Weighted cluster bounds for the Hubbard model on a chain with triangles, four-rings and four sites per cell at n = 1

Spin-½ electrons move on an infinite one-dimensional lattice with sites A, B, C and D in each cell. Each cell's bonds, with the far end's cell offset in brackets, are of five types:
  α: A–C, B–D
  β: A–D
  γ: B–C
  δ: B–B(1), C–C(1)
  ζ: B–C(1)
Coordination numbers are 2 for A and D, and 5 for B and C.

  H = −Σ_bonds t T_ij + Σ_sites U d_i,

with T_ij = Σ_σ (c†_iσ c_jσ + h.c.), n_i = n_i↑ + n_i↓ and d_i = n_i↑ n_i↓. Here t = 1 and U = 5. There is n = 1 electron per site, and e is the ground-state energy per site. How well do clusters of 2 to 8 sites, and stars, bound e from below?

Bounds are rounded outwards (lower ones down, upper ones up), and levels are rounded down unless marked “about”. Unless stated otherwise, gaps and percentages come from the printed numbers.

Single bonds. Sharing each site's terms equally among its bonds writes H − μ Σ n_i, with μ = 2.5, as a sum of two-site operators h.
  α, 2 per cell (1 = A, 2 = C): h = −T_12 + 2.5 d_1 + d_2 − 1.25 n_1 − 0.5 n_2. With N = 0 to 4 electrons the lowest levels are 0, −0.875 − 0.125√73 ≥ −1.9431, −0.875 − 0.125√305 ≥ −3.0581, −0.875 − 0.125√73 ≥ −1.9431 and 0.
  β, 1 per cell (1 = A, 2 = D): h = −T_12 + 2.5(d_1 + d_2) − 1.25(n_1 + n_2). The levels are 0, −2.25, −1.25 − 0.25√89 ≥ −3.6085, −2.25 and 0.
  γ, 1 per cell (1 = B, 2 = C): h = −T_12 + (d_1 + d_2) − 0.5(n_1 + n_2). The levels are 0, −1.5, −0.5 − 0.5√17 ≥ −2.5616, −1.5 and 0.
  δ, 2 per cell (1 = B, 2 = B): the same h as γ.
  ζ, 1 per cell (1 = B, 2 = C): the same h as γ.
A cell has ⟨Σ n_i⟩ = 4, so e ≥ [2 × (−3.0581) − 3.6085 − 2.5616 + 2 × (−2.5616) − 2.5616 + 2.5 × 4]/4 ≥ −2.4928.

Stars. Give each site its own terms, with μ = 2.5, and half of each of its bonds. Its neighbours then enter through a single orbital 2, with hopping ½√(Σt²).
  A and D: Σt² = 2 × 1², so h = −√0.5 T_12 + 5 d_1 − 2.5 n_1, with lowest levels 0, −1.25 − 0.25√33 ≥ −2.6862, −1.25 − 0.25√57 ≥ −3.1375, −1.25 − 0.25√33 ≥ −2.6862 and 0 for N = 0 to 4.
  B and C: Σt² = 5 × 1², so h = −√1.25 T_12 + 5 d_1 − 2.5 n_1, with lowest levels 0, −1.25 − 0.75√5 ≥ −2.9271, −1.25 − 0.25√105 ≥ −3.8118, −1.25 − 0.75√5 ≥ −2.9271 and 0 for N = 0 to 4.
So e ≥ [2 × (−3.1375) + 2 × (−3.8118) + 2.5 × 4]/4 ≥ −0.9747.

Upper bounds come from trial states. Uncorrelated sites, filled at random so as to minimize just the on-site terms, have energy 0. A Hartree–Fock state in a doubled cell (local spins up to 0.43, hardly any net spin) gives e ≤ −0.5426. Matrix-product states of bond dimension 16, 40 and 100 give e ≤ −0.5862, −0.6178 and −0.6303. A gap is the distance from a lower bound to −0.6303, relative to the energy 0.6303 gained over the uncorrelated sites.

Anderson's clusters. Averaging a ground state over the lattice's symmetries keeps its energy and gives equivalent terms equal means. The equivalent sites are A ~ D and B ~ C. So if a cluster operator h has the same total coefficient, for each type of term, as one cell of H − μ Σ n_i, then 4e − 4μ = ⟨h⟩, which is at least the lowest level λ of h over all sectors of particle number and Sᶻ. Each bound has its own best μ, and a cluster's means refer to a mixture of the lowest states of h with the right density. Several clusters (I, II, …) may share h, and then their λ add. In equal sharing, each of them counts once for every symmetric copy that it has per cell. The table gives the lower bound on e when each total is shared equally, and when the shares are optimized. Sites are named by position, so B1 is site B of cell 1.
row | sites | shape | bonds | largest sector | equal weights | optimized | gap | seconds
(a) | B0 C0 C1; A0 B0 D0 | triangle; path | 1γ 1δ 1ζ; 1α 1β | 9 | −1.5495 | −1.3735 | 118% | 0.2
(b) | B0 C0 D0 C1; A0 B0 C0 D0 | triangle, one dangling site; 4-ring | 1α 1γ 1δ 1ζ; 2α 1β 1γ | 36 | −1.4203 | −1.2407 | 97% | 0.3
(c) | A0 B0 C0 D0 C1 | triangle, 4-ring | 2α 1β 1γ 1δ 1ζ | 100 | −1.1056 | −1.0320 | 64% | 0.3
(d) | B0 A1 B1 C1 D1 C2 | two triangles, 4-ring | 2α 1β 1γ 2δ 2ζ | 400 | −0.9565 | −0.9330 | 48% | 0.4
(e) | B0 C0 A1 B1 C1 D1 C2 | three triangles, 4-ring | 2α 1β 2γ 3δ 2ζ | 1225 | −0.8552 | −0.7706 | 22% | 2
(f) | B0 C0 A1 B1 C1 D1 B2 C2 | four triangles, 4-ring | 2α 1β 3γ 4δ 2ζ | 4900 | −0.8508 | −0.7411 | 18% | 10
Optimized, (e) with 7 sites beats every equal-weight row.

Number the sites as listed, from 1. Row (a) has bonds γ 12, δ 23, ζ 13 in I and α 23, β 13 in II. Its optimized weights, at μ = 3.15, round to
  h on I = −T_12 − 2 T_23 − T_13 + 0.21 d_1 + 4.54 d_2 + 4.54 d_3 − 0.59 n_1 − 2.79 n_2 − 2.79 n_3.
  h on II = −2 T_23 − T_13 − 0.03 d_1 + 10.03 d_3 + 0.71 d_2 − 0.02 n_1 − 6.28 n_3 − 0.13 n_2.
With 0, 1, 2, … electrons the lowest levels are about 0.00, −5.22, −9.083, −9.081, −8.93, −6.80, −3.05 on I; 0.00, −7.00, −9.013, −9.012, −9.010, −7.03, −2.15 on II. The proved minima give e ≥ [−9.0833 − 9.0129 + 3.15 × 4]/4 ≥ −1.3741. A separate certificate, not shown, has less rounded coefficients, and its own minima over all particle numbers give −1.3735.

Row (c) has bonds α 13 24, β 14, γ 23, δ 35, ζ 25. Its optimized weights, at μ = 2.91, round to
  h = −1.37 T_13 − 0.63 T_24 − T_14 − T_23 − 2 T_35 − T_25 + 5.73 d_1 + 4.27 d_4 − 0.15 d_2 + 5.56 d_3 + 4.59 d_5 − 3.39 n_1 − 2.43 n_4 − 0.23 n_2 − 3 n_3 − 2.59 n_5.
The levels are about 0.00, −5.77, −10.54, −13.48, −15.767, −15.768, −15.767, −14.20, −11.83, −8.14, −3.28. The proved minimum gives e ≥ [−15.7679 + 2.91 × 4]/4 ≥ −1.0320.

Row (d) has bonds α 24 35, β 25, γ 34, δ 13 46, ζ 14 36. Its optimized weights, at μ = 2.03, round to
  h = −2(T_24 + T_35)/2 − T_25 − T_34 − 2(T_13 + T_46)/2 − (T_14 + T_36)/2 + 10(d_2 + d_5)/2 + 0.33(d_1 + d_6)/2 + 9.67(d_3 + d_4)/2 − 4.06(n_2 + n_5)/2 + 0.5(n_1 + n_6)/2 − 4.56(n_3 + n_4)/2.
The levels are about 0.00, −4.46, −8.26, −10.14, −11.68, −11.849, −11.852, −11.05, −10.09, −7.79, −5.21, −1.05, 3.76. The proved minimum gives e ≥ [−11.8518 + 2.03 × 4]/4 ≥ −0.9330.

Row (e) has bonds α 35 46, β 36, γ 12 45, δ 14 25 57, ζ 15 47. In its certificate, at μ = 2.29, h is the sum over rows of the coefficient times the average of the operators.
operators | equal share | mean at equal shares (uncertified) | optimized coefficient, rounded
T_ij on α bonds, total −2:
  T_35 | 1/2 | 1.01 | −1.27
  T_46 | 1/2 | 1.08 | −0.73
T_ij on γ bonds, total −1:
  T_12 | 1/2 | 0.85 | −0.21
  T_45 | 1/2 | 0.05 | −0.79
T_ij on δ bonds, total −2:
  T_14 | 1/3 | 1.12 | −0.39
  T_25 | 1/3 | 1.07 | −0.72
  T_57 | 1/3 | 0.76 | −0.89
T_ij on ζ bonds, total −1:
  T_15 | 1/2 | 0.17 | −0.65
  T_47 | 1/2 | 0.36 | −0.35
d_i on A and D, total 10:
  d_3 | 1/2 | 0.10 | 5.54
  d_6 | 1/2 | 0.09 | 4.46
d_i on B and C, total 10:
  d_1 | 1/5 | 0.13 | 0.57
  d_2 | 1/5 | 0.09 | 0.7
  d_4 | 1/5 | 0.16 | 1.62
  d_5 | 1/5 | 0.16 | 6.35
  d_7 | 1/5 | 0.05 | 0.76
n_i on A and D, total −4.58:
  n_3 | 1/2 | 1.01 | −2.56
  n_6 | 1/2 | 0.99 | −2.02
n_i on B and C, total −4.58:
  n_1 | 1/5 | 1.02 | −0.21
  n_2 | 1/5 | 0.95 | −0.24
  n_4 | 1/5 | 1.04 | −0.68
  n_5 | 1/5 | 1.02 | −3.14
  n_7 | 1/5 | 0.97 | −0.31
The terms that leave no choice add −T_36.
The levels are about 0.00, −4.75, −8.40, −10.23, −11.59, −12.01, −12.243, −12.244, −12.10, −11.44, −10.62, −9.21, −7.04, −3.21, 1.68. The proved minimum gives e ≥ [−12.2440 + 2.29 × 4]/4 = −0.7710. A separate certificate with less rounded coefficients gives −0.7706. Equal weights let ⟨T_12⟩ exceed ⟨T_45⟩ by 0.80, and the optimum brings both to about 0.41.

Reweighting (e) gains 0.0846, or 38% of its gap at equal weights. By the unrounded bounds of separate runs, reweighting only T_ij gives 36% of that gain, only d_i gives 15% and only n_i gives 4%. Reweighting all but T_ij gives 37%, all but d_i gives 37% and all but n_i gives 48%.

The gap 0.1403 of (e) splits among the terms of H by the difference of their uncertified means:
term | coefficient per site | mean in the bound | in the best trial state | part of the gap
T_ij on α bonds | −0.5 | 0.66959 | 0.65676 | 0.0064
T_ij on β bonds | −0.25 | 1.04531 | 0.99376 | 0.0129
T_ij on γ bonds | −0.25 | 0.41133 | 0.37205 | 0.0098
T_ij on δ bonds | −0.5 | 0.98152 | 0.67241 | 0.1546
T_ij on ζ bonds | −0.25 | 0.48957 | 0.40650 | 0.0208
d_i on A and D | 2.5 | 0.08831 | 0.08354 | −0.0119
d_i on B and C | 2.5 | 0.12830 | 0.10739 | −0.0523

Result: −0.7411 ≤ e ≤ −0.6303, a gap of 18%. The lower bound comes from row (f), by a separate certificate that is not shown. The best mean-field energy found, −0.5426, is too high by 0.0877 to 0.1985.